The equation of state of the ionic t–V model on the two-leg ladder

Spinless fermions move on an infinite one-dimensional lattice with sites A, B, C and D in each cell. Each cell's bonds, with the far end's cell offset in brackets, are of two types:
  α (legs): A–C, B–D, C–A(1), D–B(1), with t = 1, V = −1
  β (rungs): A–B, C–D, with t = 0.7, V = −0.7
Each site has three bonds.

  H = Σ_bonds [−t T_ij + V n_i n_j] + Σ_sites ε n_i,

with T_ij = c†_i c_j + h.c. and n_i = c†_i c_i. Here ε = 0.25 on A and D; ε = −0.25 on B and C. Let e(n) be the ground-state energy per site at n fermions per site. What do bounds on it prove about the chemical potential, the charge gap at n = 1/4 and phase separation?

Bounds are rounded outwards (lower ones down, upper ones up), and the lines' intercepts down; a tiny safety margin can shift even round values. Percentages come from the printed numbers.

Lower bounds come from Anderson's argument. In a symmetry-averaged state equivalent terms have equal means, so one cell of H − μ Σ n_i has the same mean as any cluster operator h with the same total coefficient for each type of term. That mean is at least the lowest level of h over all particle numbers. The equivalent sites are A ~ D and B ~ C. The coefficients are optimized on the sites A0 B0 C0 D0 A1 B1, and then on A0 B0 C0 D0 A1 B1 C1 D1 A2 B2 C2 D2 A3, in 4 s a point. Sites are named by position, so B1 is site B of cell 1. Upper bounds are from matrix-product states of bond dimension up to 56. The gap between the two is given relative to the energy that the upper bound gains over uncorrelated sites, filled at random so as to minimize just the on-site terms.

At n = 1/4, with sites numbered from 1 as listed, the coefficients on six sites, at μ = −1.71, round to
  h = −1.77(T_13 + T_35)/2 − 2.23(T_24 + T_46)/2 − 0.45(T_12 + T_56)/2 − 0.95 T_34 − 1.75(n_1 n_3 + n_3 n_5)/2 − 2.25(n_2 n_4 + n_4 n_6)/2 + 0.38(n_1 n_2 + n_5 n_6)/2 − 1.78 n_3 n_4 + 1.18(n_1 + n_5)/2 + 2.74 n_4 + 1.16(n_2 + n_6)/2 + 1.76 n_3.
With 0, 1, 2, … fermions the lowest levels are about 0.00, −0.668, −0.671, −0.675, −0.24, 0.25, 1.44. The proved minimum gives e ≥ [−0.6747 − 1.71]/4 ≥ −0.5962. A separate certificate, not shown, has less rounded coefficients, and its own minimum over all particle numbers gives −0.5951.

The table's other lower bounds, including all those on 13 sites, come from separate certificates that are not shown. Unless stated otherwise, what follows uses the better lower bound in each row. Each certificate holds at every density, as a line of slope μ below e(n).
n | lower bound, 6 sites | lower bound, 13 sites | upper bound | uncorrelated sites | gap | the better bound's line
1/8 | −0.3391 | −0.3235 | −0.3179 | −0.0313 | 2.0% | −0.0349 − 2.309n
1/4 | −0.5951 | −0.5640 | −0.5540 | −0.0625 | 2.0% | −0.1213 − 1.771n
3/8 | −0.8088 | −0.7751 | −0.7619 | −0.0938 | 2.0% | −0.1883 − 1.565n
1/2 | −1.0194 | −0.9607 | −0.9461 | −0.1250 | 1.8% | −0.2922 − 1.337n
5/8 | −1.1463 | −1.1126 | −1.0994 | −0.4313 | 2.0% | −0.4051 − 1.132n
3/4 | −1.2701 | −1.2387 | −1.2289 | −0.7375 | 2.0% | −0.5427 − 0.928n
7/8 | −1.3516 | −1.3360 | −1.3304 | −1.0438 | 2.0% | −0.9983 − 0.386n
Exactly, e(0) = 0 and e(1) = −1.35.

Since e is convex, its slopes on either side of n lie between those of any chords to a lower and a higher density. The best chords give:
  n = 1/8: μ ≥ (−0.3235 − 0)/0.125 ≥ −2.59 and μ ≤ (−0.5540 + 0.3235)/0.125 ≤ −1.84
  n = 1/4: μ ≥ (−0.5640 + 0.3179)/0.125 ≥ −1.97 and μ ≤ (−0.7619 + 0.5640)/0.125 ≤ −1.58
  n = 3/8: μ ≥ (−0.7751 + 0.5540)/0.125 ≥ −1.77 and μ ≤ (−0.9461 + 0.7751)/0.125 ≤ −1.36
  n = 1/2: μ ≥ (−0.9607 + 0.7619)/0.125 ≥ −1.60 and μ ≤ (−1.0994 + 0.9607)/0.125 ≤ −1.10
  n = 5/8: μ ≥ (−1.1126 + 0.9461)/0.125 ≥ −1.34 and μ ≤ (−1.2289 + 1.1126)/0.125 ≤ −0.93
  n = 3/4: μ ≥ (−1.2387 + 1.0994)/0.125 ≥ −1.12 and μ ≤ (−1.3304 + 1.2387)/0.125 ≤ −0.73
  n = 7/8: μ ≥ (−1.3360 + 1.2289)/0.125 ≥ −0.86 and μ ≤ (−1.35 + 1.3360)/0.125 ≤ −0.11
The charge gap at n = 1/4, the jump of the slope, is at most −1.58 + 1.97 = 0.39. Chords cannot show that it is positive.

If two densities coexist, e is linear between them. That rules out these pairs, and any that enclose them:
  0 and 1/4: mixed with weights 1/2 and 1/2, they have energy at least −0.2820, but e(1/8) ≤ −0.3179;
  1/8 and 3/8: mixed with weights 1/2 and 1/2, they have energy at least −0.5493, but e(1/4) ≤ −0.5540;
  3/8 and 5/8: mixed with weights 1/2 and 1/2, they have energy at least −0.9439, but e(1/2) ≤ −0.9461;
  5/8 and 7/8: mixed with weights 1/2 and 1/2, they have energy at least −1.2243, but e(3/4) ≤ −1.2289;
  3/4 and 1: mixed with weights 1/2 and 1/2, they have energy at least −1.2944, but e(7/8) ≤ −1.3304.

At a given μ the density minimizes e − μn. A line a + sn and a trial value Φ of e − μn then require a + (s − μ)n ≤ Φ.
  At μ = −1.9 the state with n = 1/8 reaches −0.0804, so n ≥ (−0.0804 + 0.0349)/(−2.309 + 1.9) ≥ 0.11 and n ≤ (−0.0804 + 0.1213)/(−1.771 + 1.9) ≤ 0.32.
  At μ = −1.5 the state with n = 3/8 reaches −0.1994, so n ≥ (−0.1994 + 0.1213)/(−1.771 + 1.5) ≥ 0.28 and n ≤ (−0.1994 + 0.4051)/(−1.132 + 1.5) ≤ 0.56.
  At μ = −1.2 the state with n = 5/8 reaches −0.3494, so n ≥ (−0.3494 + 0.1883)/(−1.565 + 1.2) ≥ 0.44 and n ≤ (−0.3494 + 0.5427)/(−0.928 + 1.2) ≤ 0.72.
  At μ = −0.8 the state with n = 7/8 reaches −0.6304, so n ≥ (−0.6304 + 0.5427)/(−0.928 + 0.8) ≥ 0.68 and n ≤ (−0.6304 + 0.9983)/(−0.386 + 0.8) ≤ 0.89.